Where Temple's bound loses for ¹Σ⁺, ³Σ⁺ and ³Π in BeLiH⁶⁺ (line, R = 0.6 bohr)

Two electrons move in the continuum around fixed nuclei: Be, H and Li lie on a line in that order, with spacing R, where R = 0.6. In atomic units Ĥ = h₁ + h₂ + 1/r₁₂, with h = −∇²/2 − 4/r_Be − 1/r_H − 3/r_Li. Energies omit the nuclear repulsion, 3/0.6 + 4/0.6 + 12/1.2 ≈ 21.667. The point group is C∞v, of whose rotations about the z axis only multiples of 45° are used to sort the states. In each of the sectors ¹Σ⁺ (totally symmetric), ³Σ⁺ and ³Π (transforming like x), the levels are E₀ ≤ E₁ ≤ …, with each multiplet counted once. How is a trial function's residual spread over kinetic energy, and what does weighting it gain?

Bounds are rounded outwards (lower ones and ρ down, upper ones up), and gaps and percentages come from the printed numbers. Gaps, w and w·m are rounded up, and shares of ‖r‖² down.

Certified lower bounds on the levels of h include −12.379 (1σ), −9.427 (2σ), −5.430 (1π), −5.024 (3σ), −4.435 (4σ), −3.642 (2π) and −2.749 (3π). Their sums bound the levels of Ĥ, as the repulsion is positive. Bazley's projection, 1/r₁₂ ≥ (Q r₁₂ Q)⁻¹ with Q spanned by the pairs of 21 orbitals, restores part of it:

sector | some low configurations without repulsion | Bazley's E₀ ≥ | Bazley's E₁ ≥
¹Σ⁺ | (1σ)² −24.758, 1σ 2σ −21.806, (2σ)² −18.854 | −22.778 | −20.501
³Σ⁺ | 1σ 2σ −21.806, 1σ 3σ −17.403, 1σ 4σ −16.814 | −20.867 | −16.383
³Π | 1σ 1π −17.809, 1σ 2π −16.021, 1σ 3π −15.128 | −16.829 | −15.265

For a normalized ψ of K symmetrized correlated Gaussians, λ = ⟨Ĥ⟩ is an upper bound and r = (Ĥ − λ)ψ is the residual. If λ < ρ ≤ E₁, then (Ĥ − E₀)(Ĥ − ρ) ≥ 0, which gives Temple's E₀ ≥ λ − ‖r‖²/(ρ − λ). Even with half its kinetic energy, h is certified to stay above −22. So with T the electrons' kinetic energy and any s > 0, Ĥ + c ≥ (T + s)/2 for c = 44 + s/2. Dividing the product by Ĥ + c discounts the residual's short wavelengths, and gives the weighted bound E₀ ≥ λ − μ(ρ + c)/(ρ − λ) for a certified μ ≥ 2⟨r|(T + s)⁻¹|r⟩. Both norms are rounded up far enough to cover the rounding of λ.

Both norms come from m(t) = ⟨r|exp(−tT)|r⟩, in which kinetic energies above about 1/t are damped: ‖r‖² = m(0), and μ must be at least 2∫exp(−st)m(t)dt over t > 0. That integrand is convex, so trapezoids overestimate it, and any μ ≥ Σ w·m will do. The weight w is exp(−st) times the lengths of the intervals beside t, with 2/s for the unbounded one. Each sector's first table has m for several bases, and that sum for the largest, all rounded up. Its second compares some smaller bases' gaps with their error, estimated by the height δ of their λ above the best one.

¹Σ⁺ has ρ = −20.501, s = 10 and c = 49:

t | m, K = 16 | m, K = 64 | m, K = 256 | w | w·m
0 | 35.7 | 6.72 | 1.11 | 1.00×10⁻⁶ | 1.11×10⁻⁶
1×10⁻⁶ | not computed | not computed | 0.0526 | 5.00×10⁻⁶ | 2.63×10⁻⁷
5×10⁻⁶ | not computed | not computed | 0.0169 | 1.90×10⁻⁵ | 3.22×10⁻⁷
2×10⁻⁵ | not computed | 0.846 | 0.00581 | 9.50×10⁻⁵ | 5.52×10⁻⁷
0.0001 | 10.7 | 0.272 | 0.00181 | 0.000480 | 8.69×10⁻⁷
0.0005 | 4.41 | 0.0782 | 0.000580 | 0.00190 | 1.11×10⁻⁶
0.002 | 1.60 | 0.0256 | 0.000213 | 0.00932 | 1.99×10⁻⁶
0.01 | 0.337 | 0.00593 | 4.69×10⁻⁵ | 0.0435 | 2.05×10⁻⁶
0.05 | 0.0499 | 0.000738 | 5.86×10⁻⁶ | 0.116 | 6.80×10⁻⁷
0.2 | 0.00558 | 7.43×10⁻⁵ | 7.61×10⁻⁷ | 0.0474 | 3.61×10⁻⁸

The sum is at most 8.99×10⁻⁶. With μ = 8.99×10⁻⁶ and λ = −22.623898 the gap is 8.99×10⁻⁶·28.499/2.122898 ≤ 0.000121, against Temple's 1.11/2.122898 ≤ 0.523. So E₀ ∈ [−22.624019, −22.623898].

K | λ | δ | ‖r‖² | μ | Temple gap/δ | weighted gap/δ
1 | −20.894 | 1.73 | 128 | 2.58 | 188 | 108
2 | −21.951 | 0.673 | 116 | 0.886 | 119 | 26
4 | −22.306 | 0.318 | 82.6 | 0.467 | 144 | 23
8 | −22.525 | 0.0989 | 62.4 | 0.214 | 312 | 30
16 | −22.599 | 0.0249 | 35.7 | 0.0527 | 683 | 29

³Σ⁺ has ρ = −16.383, s = 10 and c = 49:

t | m, K = 16 | m, K = 64 | m, K = 256 | w | w·m
0 | 31.4 | 7.10 | 0.946 | 1.00×10⁻⁶ | 9.46×10⁻⁷
1×10⁻⁶ | not computed | not computed | 0.0328 | 5.00×10⁻⁶ | 1.64×10⁻⁷
5×10⁻⁶ | not computed | 1.69 | 0.0102 | 1.90×10⁻⁵ | 1.94×10⁻⁷
2×10⁻⁵ | not computed | 0.565 | 0.00411 | 9.50×10⁻⁵ | 3.91×10⁻⁷
0.0001 | 8.82 | 0.188 | 0.00169 | 0.000480 | 8.12×10⁻⁷
0.0005 | 3.00 | 0.0562 | 0.000633 | 0.00190 | 1.21×10⁻⁶
0.002 | 1.07 | 0.0197 | 0.000230 | 0.00932 | 2.15×10⁻⁶
0.01 | 0.243 | 0.00448 | 4.73×10⁻⁵ | 0.0435 | 2.06×10⁻⁶
0.05 | 0.0314 | 0.000430 | 5.01×10⁻⁶ | 0.116 | 5.82×10⁻⁷
0.2 | 0.00360 | 3.89×10⁻⁵ | 4.10×10⁻⁷ | 0.0474 | 1.95×10⁻⁸

The sum is at most 8.53×10⁻⁶. With μ = 8.53×10⁻⁶ and λ = −20.8551637 the gap is 8.53×10⁻⁶·32.617/4.4721637 ≤ 0.0000623, against Temple's 0.946/4.4721637 ≤ 0.212. So E₀ ∈ [−20.8552260, −20.8551637].

K | λ | δ | ‖r‖² | μ | Temple gap/δ | weighted gap/δ
4 | −20.593 | 0.262 | 77.1 | 0.447 | 70 | 13
8 | −20.776 | 0.0792 | 51.4 | 0.143 | 148 | 13
16 | −20.838 | 0.0172 | 31.4 | 0.0375 | 410 | 16
32 | −20.8516 | 0.00356 | 19.5 | 0.00840 | 1226 | 17
64 | −20.85486 | 0.000304 | 7.10 | 0.000749 | 5223 | 18

³Π has ρ = −15.265, s = 10 and c = 49 (its Gaussians also reach ³Φ, which Bazley's bound puts above −15.039):

t | m, K = 16 | m, K = 64 | m, K = 256 | w | w·m
0 | 20.0 | 4.33 | 1.39 | 1.00×10⁻⁶ | 1.39×10⁻⁶
1×10⁻⁶ | not computed | not computed | 0.132 | 5.00×10⁻⁶ | 6.60×10⁻⁷
5×10⁻⁶ | not computed | not computed | 0.0359 | 1.90×10⁻⁵ | 6.83×10⁻⁷
2×10⁻⁵ | not computed | 0.559 | 0.0168 | 9.50×10⁻⁵ | 1.60×10⁻⁶
0.0001 | 4.73 | 0.241 | 0.00677 | 0.000480 | 3.25×10⁻⁶
0.0005 | 1.62 | 0.0721 | 0.00274 | 0.00190 | 5.21×10⁻⁶
0.002 | 0.711 | 0.0260 | 0.00109 | 0.00932 | 1.02×10⁻⁵
0.01 | 0.209 | 0.00626 | 0.000274 | 0.0435 | 1.20×10⁻⁵
0.05 | 0.0376 | 0.000858 | 3.63×10⁻⁵ | 0.116 | 4.22×10⁻⁶
0.2 | 0.00441 | 9.23×10⁻⁵ | 3.46×10⁻⁶ | 0.0474 | 1.65×10⁻⁷

The sum is at most 3.94×10⁻⁵. With μ = 3.94×10⁻⁵ and λ = −16.804626 the gap is 3.94×10⁻⁵·33.735/1.539626 ≤ 0.000864, against Temple's 1.39/1.539626 ≤ 0.903. So E₀ ∈ [−16.805490, −16.804626].

K | λ | δ | ‖r‖² | μ | Temple gap/δ | weighted gap/δ
1 | −15.413 | 1.39 | 66.4 | 1.84 | 323 | 302
2 | −16.332 | 0.473 | 69.7 | 0.636 | 138 | 43
4 | −16.590 | 0.215 | 45.2 | 0.252 | 159 | 30
8 | −16.734 | 0.0706 | 32.5 | 0.119 | 313 | 39
16 | −16.789 | 0.0156 | 20.0 | 0.0277 | 841 | 39

At most 2.72 m(t) of ‖r‖² can lie at kinetic energies T < 1/t, so the rest lies higher. That share is shown for the largest basis, using a lower bound on its ‖r‖². The table also gives the factors by which the error and the two norms fall as K grows, and the enclosure's width relative to the ionization energy (the ion's ground energy, from a separate trial function, less this level's upper bound: −12.377 + 22.623 = 10.246 for ¹Σ⁺, −12.377 + 20.855 = 8.478 for ³Σ⁺, −12.377 + 16.804 = 4.427 for ³Π).

sector | share of ‖r‖² | K | δ falls by | μ by | ‖r‖² by | width | seconds for the largest basis
¹Σ⁺ | 1 − 2.72·0.0526/1.10 ≥ 86% at T > 1000000 | 4 → 16 | 13 | 8.9 | 2.3 | 0.0012% | 26
³Σ⁺ | 1 − 2.72·0.0328/0.944 ≥ 90% at T > 1000000 | 16 → 64 | 57 | 50 | 4.4 | 0.00073% | 21
³Π | 1 − 2.72·0.132/1.37 ≥ 73% at T > 1000000 | 4 → 16 | 14 | 9.1 | 2.3 | 0.020% | 38